A particle in a convex heptagon

The vertices are A(0, 0), B(5, 0), C(10, 1), D(9, 6), E(5, 7), F(2, 6) and G(0, 2). Bound the lowest eigenvalue λ of the continuum −∇² with hard walls.

Bounds are rounded outwards (lower ones down, upper ones up), and mean energies are rounded up. Gaps and errors come from the printed bounds.

Each side has a linear function d that vanishes on it, and a point's distance from it is d/|∇d|.

side | function | length | value at (5, 4) | length/distance
AB | d₁ = y | 5 | 4 | 5/4
BC | d₂ = 5y + 5 − x | √26 | 20 | 13/10
CD | d₃ = 51 − 5x − y | √26 | 22 | 13/11
DE | d₄ = 33 − x − 4y | √17 | 12 | 17/12
EF | d₅ = x + 16 − 3y | √10 | 9 | 10/9
FG | d₆ = 2x + 2 − y | 2√5 | 8 | 5/4
GA | d₇ = x | 2 | 5 | 2/5

The area is S = 54.5, the perimeter P = 28.9556, and the last column adds up to Q = 7.9096. As 7d₂ + 2d₄ + 9d₅ = 245, the inradius is R ≤ 245/(7√26 + 2√17 + 9√10) ≤ 3.384. With j = 2.4048255… the first zero of J₀, the classical inequalities for convex regions give:

name | inequality | bound
Hersch | λ ≥ (π/2R)² | 0.2154
Makai | λ ≥ (πP/4S)² | 0.1741
Faber–Krahn | λ ≥ πj²/S | 0.3333
Pólya–Szegő | λ ≤ j²Q/2S | 0.4197
Pólya | λ ≤ (πP/2S)² | 0.6965

Next, |∇ψ|² = (1/10)(∂xψ − 3∂yψ)² + (1/10)(3∂xψ + ∂yψ)². The longest chords in these directions are (35/16)×(1, −3) (between E and (115/16, 7/16)) and (51/16)×(3, 1) (between A and (153/16, 51/16)). On a chord t×v, the squared derivative along v costs at least π²/t², so λ ≥ π²(128/6125 + 128/13005) ≥ 0.3033.

Barta's bound is the infimum of −∇²φ/φ for a positive φ. With φ = d₁^0.1 d₂^0.9 d₃^0.9 d₄^0.2 d₅^0.8 d₆^0.1 d₇^0.9 that ratio is

0.09/d₁² + 2.34/d₂² + 2.34/d₃² + 2.72/d₄² + 1.6/d₅² + 0.45/d₆² + 0.09/d₇² − 0.9/(d₁d₂) + 0.18/(d₁d₃) + 0.16/(d₁d₄) + 0.48/(d₁d₅) + 0.02/(d₁d₆) + 6.84/(d₂d₄) + 23.04/(d₂d₅) + 1.26/(d₂d₆) + 1.62/(d₂d₇) − 3.24/(d₃d₄) + 2.88/(d₃d₅) + 1.62/(d₃d₆) + 8.1/(d₃d₇) − 3.52/(d₄d₅) − 0.08/(d₄d₆) + 0.36/(d₄d₇) − 0.8/(d₅d₆) − 1.44/(d₅d₇) − 0.36/(d₆d₇).

Exact Bernstein coefficients on 18 triangles show it to be at least 0.257. At (4.4, 3.8), where d = (3.8, 19.6, 25.2, 13.4, 9, 7, 4.4), it is 0.2577. This bound is below Faber–Krahn's.

Crouzeix–Raviart elements prove λ₂ ≥ 0.771, so Temple's bound is mean − variance/(0.771 − mean). The trial states are d₁d₂d₃d₄d₅d₆d₇ times a polynomial. The mean energy and variance below belong to the polynomial that is best for Temple, and Rayleigh's upper bound has its own.

degree | terms | mean | variance | Temple | Rayleigh | gap/Rayleigh | time
0 | 1 | 0.4340 | 0.154 | no bound | 0.4340 | – | 8 ms
1 | 3 | 0.4258 | 0.13046 | 0.0478 | 0.4116 | 88% | 9 ms
2 | 6 | 0.4250 | 0.11221 | 0.1006 | 0.3873 | 74% | 10 ms
4 | 15 | 0.4344 | 0.0891 | 0.1696 | 0.3773 | 55% | 20 ms
6 | 28 | 0.4409 | 0.0736 | 0.2179 | 0.3744 | 42% | 30 ms
8 | 45 | 0.4484 | 0.06468 | 0.2479 | 0.37340 | 34% | 50 ms

Lehmann–Goerisch with 881 quintic finite-element functions gives 0.3724960 ≤ λ ≤ 0.3724966. Measured from the latter, Temple's error at degree 8 is about 140 times Rayleigh's. At B, with 168.7°, ψ grows as r^1.07, but these polynomials as r².